Bose–Bose mixture on the square lattice at filling 3/4 + 1/4

Each site of the infinite square lattice holds any number of bosons a and b, with n = n_a + n_b. A site has 4 neighbours.
H = −Σ_⟨ij⟩ K_ij + Σ u_i, with K_ij = a_i†a_j + ¼b_i†b_j + h.c. and u = 20n_a(n_a − 1) + 20n_b(n_b − 1) + 10n_a n_b.
Bound e, the lowest energy per site at mean density ⟨n_a⟩ = 3/4 and ⟨n_b⟩ = 1/4.

Bounds and percentage ranges are rounded outwards (lower ends down, upper ends up). Gaps and other percentages come from the printed numbers.

Anderson's bound writes H as a sum of overlapping cluster Hamiltonians h, each at least its lowest level. A chemical potential handles the density: replacing u by v = u − 2.46n_a − 1.93n_b shifts e by −2.3275. Each h conserves N = Σ n, so small N can be diagonalized (levels at or near the minimum are rounded down, to certified floors). For the tail of large N, h is bounded by a sum of one-site floors, since K_ij ≤ κ_i + κ_j with κ = n_a + ¼n_b, and minimizing over the composition gives u ≥ (25/2)n² − 20n. Of the coefficients of n_a and n_b, the lower is used for n.
A bond has h = −K₁₂ + ¼(v₁ + v₂). On |a, b⟩, |ab, 0⟩ (symmetrized) it is [−1.0975, −5/4; −5/4, 1.4025]. For N = 0…3 the lowest levels, with their (N_a, N_b), are 0, −1.6151 (1, 0), −1.6153 (1, 1), −0.106 (1, 2). For whole n the floor is 3.125n² − 6.615n ≥ 3n − 6.73 on each end, so h ≥ 3N − 13.46, which is at least −1.46 from N = 4 on. So e ≥ 2.3275 + 2 × (−1.6153) ≥ −0.904.

For the star of bonds around a site, let h be 0.7u − 4n_a − 3.91n_b at the centre, plus the mean of 0.3u − 0.61n_a − 0.7n_b − 2K over its 4 neighbours. For N = 0…8 the lowest levels, with their (N_a, N_b), are 0, −4.244 (1, 0), −4.647 (2, 0), −4.908 (3, 0), −5.037 (3, 1), −5.0437 (4, 1), −4.638 (3, 3), −4.155 (3, 4), −3.522 (4, 4), and none is below −2.704 from there to N = 12. For whole n the floor is 8.75n² − 20n ≥ 3n − 14.25 on the centre and 0.9375n² − 2.1525n ≥ 3n − 7.02 on each of 4 tips, so h ≥ 3N − 42.33, which is at least −3.33 from N = 13 on. The stars add up to H with u replaced by u − 4.61n, so e ≥ 4.61 − 5.0437 ≥ −0.434.

Trial states bound e from above. The best Gutzwiller product of one-site states that was found has probabilities P(0), P(1), … ≈ 0.019, 0.963, 0.018, <0.001, … with |⟨a⟩| = 0.22 and |⟨b⟩| = 0.18. From its unrounded amplitudes, on-site energy 0.214 and hopping −0.222 give e ≤ −0.008. Products of clusters of 2 sites, holding 1/4 of the bonds, give −0.063. Those of 3 sites, holding 1/3 of the bonds, give −0.086.

In the table, a cluster's bonds first have equal weights within a class, each with its share of its ends. Then each u, n_a, n_b and bond gets its own weight. The chemical potential is optimized for every entry. Sectors up to the listed N are certified one by one, on symmetric states, which hold the lowest level by Perron–Frobenius. Gaps from the reweighted bounds to −0.086 are relative to T = 0.171, the size of the hopping energy in the cluster product.
clusters | sites | N ≤ | states in the largest sector | e ≥ (equal) | e ≥ (reweighted) | gap | seconds
bonds | 2 | 18 | 50 | −0.903 | −0.903 | 478% | 0.8
pairs of adjacent bonds | 3 | 7 | 78 | −0.677 | −0.665 | 339% | 0.5
4-rings | 4 | 8 | 177 | −0.543 | −0.543 | 267% | 0.5
stars | 5 | 12 | 2524 | −0.470 | −0.434 | 204% | 7

Once averaged over the lattice's symmetries, a state has the same ⟨n⟩, ⟨u⟩ and ⟨K⟩ throughout each class, and reweighting exploits that. The optimum of the equally weighted stars has these uncertified averages:
part | averages | its best share of the class's u or K
α: 1 site of degree 4 | ⟨n⟩ = 1.00, ⟨u⟩ = 0.63 | 0.70
β: 4 sites of degree 1 | ⟨n⟩ = 1.00, ⟨u⟩ = 0.38 | 0.30
4 bonds α–β | ⟨K⟩ = 0.49 | 1.00
After reweighting, ⟨u⟩ = 0.51 on sites and ⟨K⟩ = 0.47 on bonds. Leaving the weights of n or of u unoptimized gives −0.452 or −0.460. With all weights free, also making equivalent sites agree on every P(n) up to n = 4 gives −0.416. At the reweighted optimum (−0.434) the 5-site cluster has N = 5, and P(n) ≈ 0.043, 0.914, 0.043, <0.001, … on a site of degree 4, against 0.006, 0.988, 0.006, <0.001, … in the cluster product. Thus −0.416 ≤ e ≤ −0.086, and the Gutzwiller bound is too high by 45% to 239% of T.

With the hopping scaled by s, using reweighted 4-rings:
s | e ≥ | Gutzwiller e ≤
1/4 | −0.033 | 0.000
1/2 | −0.131 | 0.000
3/4 | −0.300 | 0.000
5/4 | −0.859 | −0.134
3/2 | −1.241 | −0.362
2 | −2.170 | −1.020
As e is concave in s, the true hopping energy at s = 1 is at least (−2.17 + 0.086)/1 = −2.084 and at most (−0.086 + 0.033)/0.75 < −0.070.